Three-photon Rabi model with a Kerr term: can a converged truncation be trusted?

A doublet (σz = ±1, σ₊ = σ₋† = |↑⟩⟨↓|) couples to an untruncated oscillator a. In units of a's quantum,
H = a†a + σz + 0.0024a†²a² + 0.04(a³ + a†³)(σ₊ + σ₋).
Among the states that H connects to |1,↓⟩ (one quantum), the lowest level seems to settle when a few are kept. Is that plateau the sector's ground energy?

Bounds are rounded outwards (lower ones down, upper ones up). Gaps and percentages come from the printed numbers, and the percentage for the plateau is rounded up.

a³σ₊ annihilates |1,↓⟩, and a†³σ₊ and a†³σ₋ alternately generate |1,↓⟩, |4,↑⟩, |7,↓⟩, |10,↑⟩, |13,↓⟩, …. In this chain d(n) = ⟨n|H|n⟩ and β(n) = ⟨n−1|H|n⟩², counting sites from 0.
|6j+1,↓⟩: d(2j) = (6j+1) − 1 + 0.0024(6j+1)(6j) = 0.0864j² + 6.0144j, β(2j) = 0.0016(6j+1)(6j)(6j−1).
|6j+4,↑⟩: d(2j+1) = (6j+4) + 1 + 0.0024(6j+4)(6j+3) = 0.0864j² + 6.1008j + 5.0288, β(2j+1) = 0.0016(6j+4)(6j+3)(6j+2).
Thus d = 0, 5.0288, 6.1008, 11.216, 12.3744, 17.576, 18.8208, 24.1088, … and β = 0, 0.0384, 0.336, 1.152, 2.7456, 5.376, 9.3024, 14.784, ….

Cut after sites 1, 2, 3, 4, 6 and 8, the chain gives the upper bounds −0.00762445, −0.00770851, −0.00770996, −0.00770999, −0.00770999 and −0.00770999.

Further along, a flat wave of alternating sign has about this energy:
n | (d(n) + d(n+1))/2 | β(n+1) | β(n+2) | mean d minus both √β
2 | 8.6584 | 1.152 | 2.7456 | 5.93
4 | 14.9752 | 5.376 | 9.3024 | 9.61
10 | 34.9624 | 57.4464 | 74.592 | 18.7
20 | 71.7304 | 399.9744 | 459.888 | 30.3
40 | 158.2264 | 2977.1904 | 3200.4 | 47.1
100 | 521.3944 | 44508.5184 | 45843.696 | 96.3
200 | 1472.2744 | 350808.9984 | 356071.056 | 283
400 | 4670.0344 | 2785585.9584 | 2806477.776 | 1326

For any weight q > 0, a link can lower the energy by at most qψ(n)² + (β/q)ψ(n−1)², by a completed square. So H ≥ diag R, with R(n) = d(n) − q(n) − β(n+1)/q(n+1) and q(0) = 0. The weights q(2j) = 0.002(6j+1)(6j) and q(2j+1) = 0.002(6j+4)(6j+3) give
R(2j) = 0.0864j² + 6.0144j − 0.002(6j+1)(6j) − 0.8(6j+2) = 0.0144j² + 1.2024j − 1.6,
R(2j+1) = 0.0864j² + 6.1008j + 5.0288 − 0.002(6j+4)(6j+3) − 0.8(6j+5) = 0.0144j² + 1.2168j + 1.0048.
So the lowest energy is E ≥ R(0) = −1.6.

Now keep up to 6 sites exact. Beyond site 5, R(n) ≥ R(6) = 2.1368 ≥ x = −0.00772, so there the pivots of H − x, eliminated inwards by p(n) = d(n) − x − β(n+1)/p(n+1), are at least q(n). From q(6) = 0.684, rounding down:
p(5): 17.58372 − 9.3024/0.684 → 3.98372
p(4): 12.38212 − 5.376/3.98372 → 11.03262
p(3): 11.22372 − 2.7456/11.03262 → 10.97485
p(2): 6.10852 − 1.152/10.97485 → 6.00355
p(1): 5.03652 − 0.336/6.00355 → 4.98055
p(0): 0.00772 − 0.0384/4.98055 → 0.00001
All are positive, so E ≥ −0.00772. Each row below is a separate certificate, whose pivots keep more digits than the worked ones. With S = d(0) − E ≈ 0.00771:
last site kept | lower (pivots) | upper (chain cut there) | gap/S | time
1 | −0.39 (tail) | 0.00 | 51 | 6 ms
2 | −0.37 | 0.00 | 48 | 6 ms
3 | −0.0077157 | −0.0077099 | 7.5e-4 | 6 ms
4 | −0.00771036 | −0.00770999 | 4.8e-5 | 6 ms
5 | −0.0077100027 | −0.0077099996 | 4.0e-7 | 6 ms
(tail): set by the least R further out.

So the plateau is the lowest level, to within 0.0002% of S. The last trial state peaks on site 0, |1,↓⟩, with ⟨a†a⟩ ≈ 1.00 and ⟨σz⟩ ≈ −0.997 (uncertified). The first bound is short by 20652% of S.